12 + 4 unequal charges on the sphere S² with the logarithmic repulsion −ln r

16 classical particles lie on the unit sphere in ℝ³: 12 of kind A with charge q = 1 and 4 of kind B with charge q = 2. A pair at chord distance r has the energy qq′ times −ln r. Enclose the lowest total energy E₀.

Bounds are rounded outwards (lower ones down, upper ones up). Unless stated otherwise, gaps come from the printed bounds.

With t = x·y = 1 − r²/2, two unit charges have f(t) = −½ ln(2 − 2t). The zonal polynomials of S² are P₁ = t, P₂ = (3t² − 1)/2, P₃ = (5t³ − 3t)/2, P₄ = (35t⁴ − 30t² + 3)/8, … By the addition theorem, Σ_ij z_i z_j P_k(t_ij) ≥ 0 for any weights z.

First take z = q. Then any h = Σ c_k P_k ≤ f with c₁, c₂, … ≥ 0 gives E₀ ≥ [400c₀ − 28h(1)]/2, as Σq = 20 and Σq² = 28. That is the Delsarte–Yudin problem for M = 100/7 ≈ 14.286 equal particles. If their low multipoles vanished, a particle's partners would have Σ t^j = M⟨t^j⟩ − 1, with the uniform average ⟨t^j⟩, that is −1, 3.7619, −1, 1.8571, −1, 1.0408, … The best h of degree m touches f at the nodes t of their Gauss or Radau rule, with weights w, and proves 14 Σ w f. The table uses the unrounded t and w.
m | t (w) | f(t) | lower bound
1 | −0.075 (13.29) | −0.3829 | −71.3
2 | −1 (3.25), 0.225 (10.03) | −0.6931, −0.2193 | −62.38
3 | −0.624 (6.37), 0.430 (6.92) | −0.5892, −0.06551 | −58.86
4 | −1 (1.33), −0.395 (6.34), 0.506 (5.62) | −0.6931, −0.5132, 0.005810 | −58.015
5 | −0.849 (2.74), −0.251 (5.47), 0.533 (5.07) | −0.6540, −0.4585, 0.03379 | −57.829

A single h touches f at the same t for all pairs, whatever their charges. Instead give pairs of the kinds a and b their own h_ab = c_ab + Σ G_k[a, b] P_k ≤ f. If the matrices G_k are positive semidefinite, each multipole term T_k = ½ Σ_ij q_i q_j G_k[a_i, a_j] P_k(t_ij) is nonnegative, and E is a constant plus Σ_pairs qq′(f − h_ab) + Σ T_k. A certificate of degree 4, checked in interval arithmetic, is
h_AA = −0.2317 + 0.6527 P₁ + 0.2711 P₂ + 0.1196 P₃ + 0.0397 P₄
h_AB = −0.23849 + 0.6272 P₁ + 0.2393 P₂ + 0.0893 P₃ + 0.0225 P₄
h_BB = −0.24745 + 0.6028 P₁ + 0.2113 P₂ + 0.067 P₃ + 0.0128 P₄
The G_k pass an exact positivity test, with determinants 6.8×10⁻⁵, 1.9×10⁻⁵, 3.9×10⁻⁵, 1.9×10⁻⁶. The constant is qq′c_ab for each pair, less ½q² Σ_k G_k[a, a] for each particle:
E₀ ≥ 66 × (−0.2317) + 96 × (−0.23849) + 24 × (−0.24745) − 6 × 1.0831 − 8 × 0.8939 = −57.77584.

Semidefinite programs give the best certificates. The middle columns are the dual optimum's nearest shell with at least 0.05 partners, as t (partners), and are uncertified.
degree | A around A | A around B | B around B | lower bound | seconds
1 | −0.03 (11) | −0.088 (12) | −0.148 (3) | −71.2 | 0.08
2 | 0.288 (8.73) | 0.205 (8.35) | 0.114 (2.7) | −62.28 | 0.1
4 | 0.607 (4.6) | 0.46 (4.96) | 0.306 (1.78) | −57.765 | 0.2
5 | 0.661 (3.58) | 0.475 (5.14) | 0.291 (1.54) | −57.4865 | 0.3
6 | 0.658 (3.47) | 0.499 (4.87) | 0.308 (1.37) | −57.4356 | 0.3
10 | 0.657 (3.38) | 0.506 (4.91) | 0.34 (1.08) | −57.41596 | 0.5
18 | 0.657 (3.26) | 0.506 (5.19) | 0.341 (0.86) | −57.41549 | 1.0

The best of 800 numerical descents (point group D2) has its nearest pairs in these ranges (up to four in a row).
pairs | t (partners) | energy of all such pairs
A around A | 0.67 to 0.63 (3.33), 0.04 to 0.005 (1.67), −0.07 to −0.08 (1.33), −0.21 (0.33) | −19.413447
A around B | 0.53 to 0.48 (5), −0.13 to −0.25 (4), −0.32 (1), −0.67 (1) | −27.298695
B around B | 0.33 (1), −0.42 (1), −0.91 (1) | −10.695947
So −57.41549 ≤ E₀ ≤ −57.40808. Relative to the correlation energy (the 21.48 saved over random positions), the gap is 2.0% with a single h of degree 5, and with matrices 64% at degree 1, 23% at 2, 1.7% at 4, 0.37% at 5, 0.13% at 6, 0.037% at 10 and 0.034% at 18.

From unrounded values, the last gap comes from f − h on AB pairs (28%), f − h on AA pairs (16%), T₇ (12%), T₆ (8%) and other terms, each no larger (36% in all). In the degree-18 certificate, the top eigenvectors of G₁, G₂, …, times the charges, weight a B 1.9, 1.68, 1.36, 0.92, 0.33 times as much as an A, against the charge ratio 2.